A particle in a convex octagon

The vertices are A(0, 0), B(5, 0), C(6, 1), D(7, 4), E(7, 5), F(4, 6), G(2, 5) and H(0, 1). Bound the lowest eigenvalue λ of the continuum −∇² with hard walls.

Bounds are rounded outwards (lower ones down, upper ones up), and mean energies are rounded up. Gaps and errors come from the printed bounds.

Each side has a linear function d that vanishes on it, and a point's distance from it is d/|∇d|.

side | function | length | value at (4, 3) | length/distance
AB | d₁ = y | 5 | 3 | 5/3
BC | d₂ = y + 5 − x | √2 | 4 | 1/2
CD | d₃ = y + 17 − 3x | √10 | 8 | 5/4
DE | d₄ = 7 − x | 1 | 3 | 1/3
EF | d₅ = 22 − x − 3y | √10 | 9 | 10/9
FG | d₆ = x + 8 − 2y | √5 | 6 | 5/6
GH | d₇ = 2x + 1 − y | 2√5 | 6 | 5/3
HA | d₈ = x | 1 | 4 | 1/4

The area is S = 30.5, the perimeter P = 21.447, and the last column adds up to Q = 7.6111. As d₁ + 2d₃ + 3d₇ = 37, the inradius is R ≤ 37/(1 + 2√10 + 3√5) ≤ 2.637. With j = 2.4048255… the first zero of J₀, the classical inequalities for convex regions give:

name | inequality | bound
Hersch | λ ≥ (π/2R)² | 0.3548
Makai | λ ≥ (πP/4S)² | 0.3050
Faber–Krahn | λ ≥ πj²/S | 0.5956
Pólya–Szegő | λ ≤ j²Q/2S | 0.7216
Pólya | λ ≤ (πP/2S)² | 1.221

Next, |∇ψ|² = (1/10)(∂xψ + 3∂yψ)² + (1/10)(3∂xψ − ∂yψ)². The longest chords in these directions are 2×(1, 3) (between F and (2, 0)) and (12/7)×(3, −1) (between C and (6/7, 19/7)). On a chord t×v, the squared derivative along v costs at least π²/t², so λ ≥ π²(1/40 + 49/1440) ≥ 0.5825.

Barta's bound is the infimum of −∇²φ/φ for a positive φ. With φ = d₁^0.9 d₂^0.1 d₃^0.7 d₄^0.3 d₅^0.7 d₆^0.4 d₇^0.6 d₈^0.4 that ratio is

0.09/d₁² + 0.18/d₂² + 2.1/d₃² + 0.21/d₄² + 2.1/d₅² + 1.2/d₆² + 1.2/d₇² + 0.24/d₈² − 0.18/(d₁d₂) − 1.26/(d₁d₃) + 3.78/(d₁d₅) + 1.44/(d₁d₆) + 1.08/(d₁d₇) − 0.56/(d₂d₃) − 0.06/(d₂d₄) + 0.28/(d₂d₅) + 0.24/(d₂d₆) + 0.36/(d₂d₇) + 0.08/(d₂d₈) − 1.26/(d₃d₄) + 2.8/(d₃d₆) + 5.88/(d₃d₇) + 1.68/(d₃d₈) − 0.42/(d₄d₅) + 0.24/(d₄d₆) + 0.72/(d₄d₇) + 0.24/(d₄d₈) − 2.8/(d₅d₆) − 0.84/(d₅d₇) + 0.56/(d₅d₈) − 1.92/(d₆d₇) − 0.32/(d₆d₈) − 0.96/(d₇d₈).

Exact Bernstein coefficients on 20 triangles show it to be at least 0.491. At (4, 2.8), where d = (2.8, 3.8, 7.8, 3, 9.6, 6.4, 6.2, 4), it is 0.4922. This bound is below Faber–Krahn's.

Crouzeix–Raviart elements prove λ₂ ≥ 1.41, so Temple's bound is mean − variance/(1.41 − mean). The trial states are d₁d₂d₃d₄d₅d₆d₇d₈ times a polynomial. The mean energy and variance below belong to the polynomial that is best for Temple, and Rayleigh's upper bound has its own.

degree | terms | mean | variance | Temple | Rayleigh | gap/Rayleigh | time
0 | 1 | 0.7809 | 0.3635 | 0.2030 | 0.7809 | 74% | 7 ms
1 | 3 | 0.7514 | 0.34646 | 0.2253 | 0.7406 | 70% | 10 ms
2 | 6 | 0.74553 | 0.26084 | 0.3529 | 0.6856 | 49% | 10 ms
4 | 15 | 0.7765 | 0.204813 | 0.4531 | 0.6648 | 32% | 20 ms
6 | 28 | 0.7741 | 0.1756 | 0.4979 | 0.6585 | 24% | 30 ms
8 | 45 | 0.76002 | 0.15175 | 0.5265 | 0.6566 | 20% | 40 ms

Lehmann–Goerisch with 1091 quintic finite-element functions gives 0.6550869 ≤ λ ≤ 0.6550883. Measured from the latter, Temple's error at degree 8 is about 85 times Rayleigh's. At D, with 161.6°, ψ grows as r^1.11, but these polynomials as r².